Critical couplings of the well (1 + r)e^(−r) in two dimensions, from Birman–Schwinger traces

In the continuum in two dimensions, H = −∇² − g v(r) (ħ = 1, mass ½), with v(r) = (1 + r)e^(−r). Bound states with |m| = 1 appear at couplings g₁ < g₂ < …. Bound the first two from the sums Tₙ = Σⱼ gⱼ⁻ⁿ, then repeat for |m| = 2 and for |m| = 3.

Bounds are rounded outwards (lower ones down, upper ones up). Percentages come from the printed numbers.

At zero energy the radial function is r f, with f″ + 3f′/r = −g v f and f(0) = 1. It decays when the Jost function D(g) = f(∞) vanishes. Expanding f = Σ(−g)ⁿfₙ gives f₀ = 1 and fₙ₊₁(r) = ∫₀^r s v(s) [1 − (s/r)²] fₙ(s) ds/2, and these nested integrals were enclosed with piecewise Taylor polynomials in 0.3 s. With D = Σ(−g)ⁿdₙ:

d₁ = ∫ r v dr/2 = 3/2 = 1.5
d₂ ≈ 0.7388961, d₃ ≈ 0.1798775, d₄ ≈ 0.02604515, d₅ ≈ 0.002497397, d₆ ≈ 0.0001701561

Decimals are shown rounded, and later steps use unrounded values. D is the determinant Π(1 − g/gⱼ) of a positive kernel, so T₁ = d₁, T₂ = d₁T₁ − 2d₂, and so on by Newton's identities:

T₂ ≈ 2.2500000 − 1.4777923 ≈ 0.7722077
T₃ ≈ 1.1583116 − 1.1083442 + 0.5396324 ≈ 0.5895998
T₄ ≈ 0.8843997 − 0.5705813 + 0.2698162 − 0.1041806 ≈ 0.4794540
T₅ ≈ 0.3958500, T₆ ≈ 0.3281769

Positivity means Tₙ^(−1/n) < g₁ < Tₙ₋₁/Tₙ. By Bonferroni's inequalities, the first zero of D cut off at order n is a lower bound for odd n and an upper one for even n. A validated node count gives 1.2042003 < g₁ < 1.2042004, and brackets give each printed bound's relative error, from the middle of that interval.

n | Tₙ^(−1/n) | Tₙ₋₁/Tₙ | zero at order n
1 | 0.66 (45%) | none | 0.66 (45%)
2 | 1.137 (5.6%) | 1.95 (62%) | none
3 | 1.192 (1.0%) | 1.31 (8.8%) | 1.108 (8.0%)
4 | 1.2017 (0.21%) | 1.230 (2.1%) | 1.223 (1.6%)
5 | 1.20363 (0.047%) | 1.2113 (0.59%) | 1.2027 (0.12%)
6 | 1.20406 (0.012%) | 1.2063 (0.17%) | 1.204289 (0.0074%)

Four traces also define a 2×2 Ritz problem, (T₁ − gT₂)(T₃ − gT₄) = (T₂ − gT₃)², or g² − 11.67119g + 12.74184 = 0. Its roots G₁ ≈ 1.21907 and G₂ ≈ 10.452 give g₁ ≤ 1.220, 1.6 times closer than T₃/T₄, and g₂ ≤ 10.46. Taking G₂⁻⁴ ≈ 0.0000838 out of T₄ raises that trace's bound from 1.201747 to g₁ ≥ 1.201800, which removes 2.2% of its error. Taking G₁⁻² ≈ 0.67289 out of T₂ gives g₂ ≥ 3.17, which is 22% below the node count's g₂ ≈ 4.0561.

For |m| = 2, the kernel is [1 − (s/r)⁴]/4:
d₁ = ∫ r v dr/4 = 3/4 = 0.75
d₂ ≈ 0.2263635, d₃ ≈ 0.03791517, d₄ ≈ 0.004067517
T₂ ≈ 0.5625000 − 0.4527270 ≈ 0.1097730
T₃ ≈ 0.08232977 − 0.16977262 + 0.11374550 ≈ 0.02630265
T₄ ≈ 0.0197269887 − 0.0248486040 + 0.0284363758 − 0.0162700664 ≈ 0.007044694
Then g² − 29.40559g + 94.20877 = 0, so 3.451 ≤ g₁ ≤ 3.66 and, from T₃, 5.53 ≤ g₂ ≤ 25.8.

For |m| = 3, the kernel is [1 − (s/r)⁶]/6:
d₁ = ∫ r v dr/6 = 1/2 = 0.5
d₂ ≈ 0.1081809, d₃ ≈ 0.01370223, d₄ ≈ 0.001157321
T₂ ≈ 0.25000000 − 0.21636188 ≈ 0.03363812
T₃ ≈ 0.016819062 − 0.054090469 + 0.041106683 ≈ 0.003835276
T₄ ≈ 0.0019176378 − 0.0036390038 + 0.0068511138 − 0.0046292832 ≈ 0.0005004646
Then g² − 57.03564g + 369.8748 = 0, so 6.68 ≤ g₁ ≤ 7.47 and, from T₃, 8.8 ≤ g₂ ≤ 49.6.

In these two cases node counts give g₁ ≈ 3.4945 and 6.8808, and g₂ ≈ 7.5929 and 12.223, so g₂/g₁ goes from 3.37 to 2.17 and 1.78. Bargmann's 1/T₁ now falls short of g₁ by 62% and 71%, and T₂^(−1/2) by 14% and 21%. These intervals don't order the second |m| = 1 level and the first |m| = 3 level, which the node count puts at g ≈ 4.0561 and 6.8808.